Temple and Schur bounds for Fe₄ as a sulfide-bridged chain

Sites 1, 4 are Fe³⁺ (s = 5/2); sites 2, 3 are Fe²⁺ (s = 2). H = Σ J Sᵢ·Sⱼ over 3 bonds (model values, cm⁻¹):
J = 150 on 1–2
J = 100 on 3–4
J = 50 on 2–3
Bound E(S), the lowest energy of total spin S, and find the ground state's spin.

Bounds are rounded outwards (lower ones down, upper ones up), and the squared elements w and the terms of Schur's sum are rounded up. Errors and differences come from the printed numbers.

With S(…) summing spins, H is H₀ = 150 S₁·S₂ + 100 S₃·S₄ plus V = 50 S₂·S₃. If S(1,2) and S(3,4) have spins a and b, H₀ has Kambe's levels ε = 75 a(a+1) + 50 b(b+1) − 1843.75. Also 50 S₂·S₃ ≥ −50×2×(2 + 1) = −300.

By Weyl, a sector's nth level is at least its nth ε − 300; ρ is this bound for n = 2. Its first Kambe state has ⟨H⟩ = η ≥ E, where each bond of V adds J × projection factors × the dot product of the groups it joins. V's squared elements w to other states follow from 6j symbols, and only nonzero ones are listed. Temple gives E ≥ η − Σw/(ρ − η) if η < ρ. The Schur complement gives E ≥ L if L < ρ and Σ w/(ε − 300 − L) ≤ η − L.

S = 0, 5 multiplets: (a, b) = (1/2, 1/2) at ε = −1750, (3/2, 3/2) at −1375, (5/2, 5/2) at −750, (7/2, 7/2) at 125, …
  η = −1750 + 50×(−4/3)×(−4/3)×(−3/4) = −5450/3, between −1816.67 and −1816.66, and ρ = −1675.
  To (3/2, 3/2) at −1375: w = 50²×98/9 < 27223
  Temple: E ≥ −1816.67 − 27223/141.66 ≥ −2008.9.
  Schur: L = −1925.4 works, as 27223/250.4 ≤ 108.72 ≤ 108.73.

S = 1, 13 multiplets: (a, b) = (1/2, 1/2) at ε = −1750, (1/2, 3/2) at −1600, (3/2, 1/2) at −1525, (3/2, 3/2) at −1375, …
  η = −1750 + 50×(−4/3)×(−4/3)×(1/4) = −15550/9, between −1727.78 and −1727.77, and ρ = −1900.
  To (1/2, 3/2) at −1600: w = 50²×224/81 < 6914
  To (3/2, 1/2) at −1525: w = 50²×224/81 < 6914
  To (3/2, 3/2) at −1375: w = 50²×490/81 < 15124
  Temple fails, as η ≥ ρ.
  Schur: L = −1956.5 works, as 6914/56.5 + 6914/131.5 + 15124/281.5 ≤ 122.38 + 52.58 + 53.73 = 228.69 ≤ 228.72.

S = 2, 18 multiplets: (a, b) = (1/2, 3/2) at ε = −1600, (3/2, 1/2) at −1525, (3/2, 3/2) at −1375, (1/2, 5/2) at −1350, …
  η = −1600 + 50×(−4/3)×(2/15)×(3/4) = −4820/3, between −1606.67 and −1606.66, and ρ = −1825.
  To (3/2, 1/2) at −1525: w = 50²×49/9 < 13612
  To (3/2, 3/2) at −1375: w = 50²×28/225 < 311.2
  To (1/2, 5/2) at −1350: w = 50²×64/25 = 6400
  To (3/2, 5/2) at −1125: w = 50²×98/25 = 9800
  Temple fails, as η ≥ ρ.
  Schur: L = −1884.8 works, as 13612/59.8 + 311.2/209.8 + 6400/234.8 + 9800/459.8 ≤ 227.63 + 1.49 + 27.26 + 21.32 = 277.7 ≤ 278.13.

Diagonalization certifies −1873.936 ≤ E(0) ≤ −1873.935. Errors from that upper end, relative to η − E ≈ −1816.66 + 1873.935 = 57.275, with Schur and Ritz keeping the lowest Kambe states exactly:
  Weyl: ≥ −2050 (307%)
  Temple: ≥ −2008.9 (236%)
  1 state: ≥ −1925.4 (90%), ≤ −1816.66 (100%)
  2 states: ≥ −1874.58 (1.1%), ≤ −1871.8 (3.7%)
  3 states: ≥ −1873.938 (<0.01%), ≤ −1873.922 (0.023%)
Second-order perturbation theory, −1816.66 − 27223/375 ≈ −1889.3, is too low by 27% of η − E.

For other spins Weyl gives E(3) ≥ −1675 from (3/2, 3/2), E(4) ≥ −1425 from (3/2, 5/2), E(5) ≥ −1075 from (3/2, 7/2), and no less for the rest. That leaves S = 0, 1 and 2 open. With every sector diagonalized, E(0) ≤ −1873.935 and any other spin has E ≥ −1833.92, so 0 is lowest, by at least 40.015 cm⁻¹.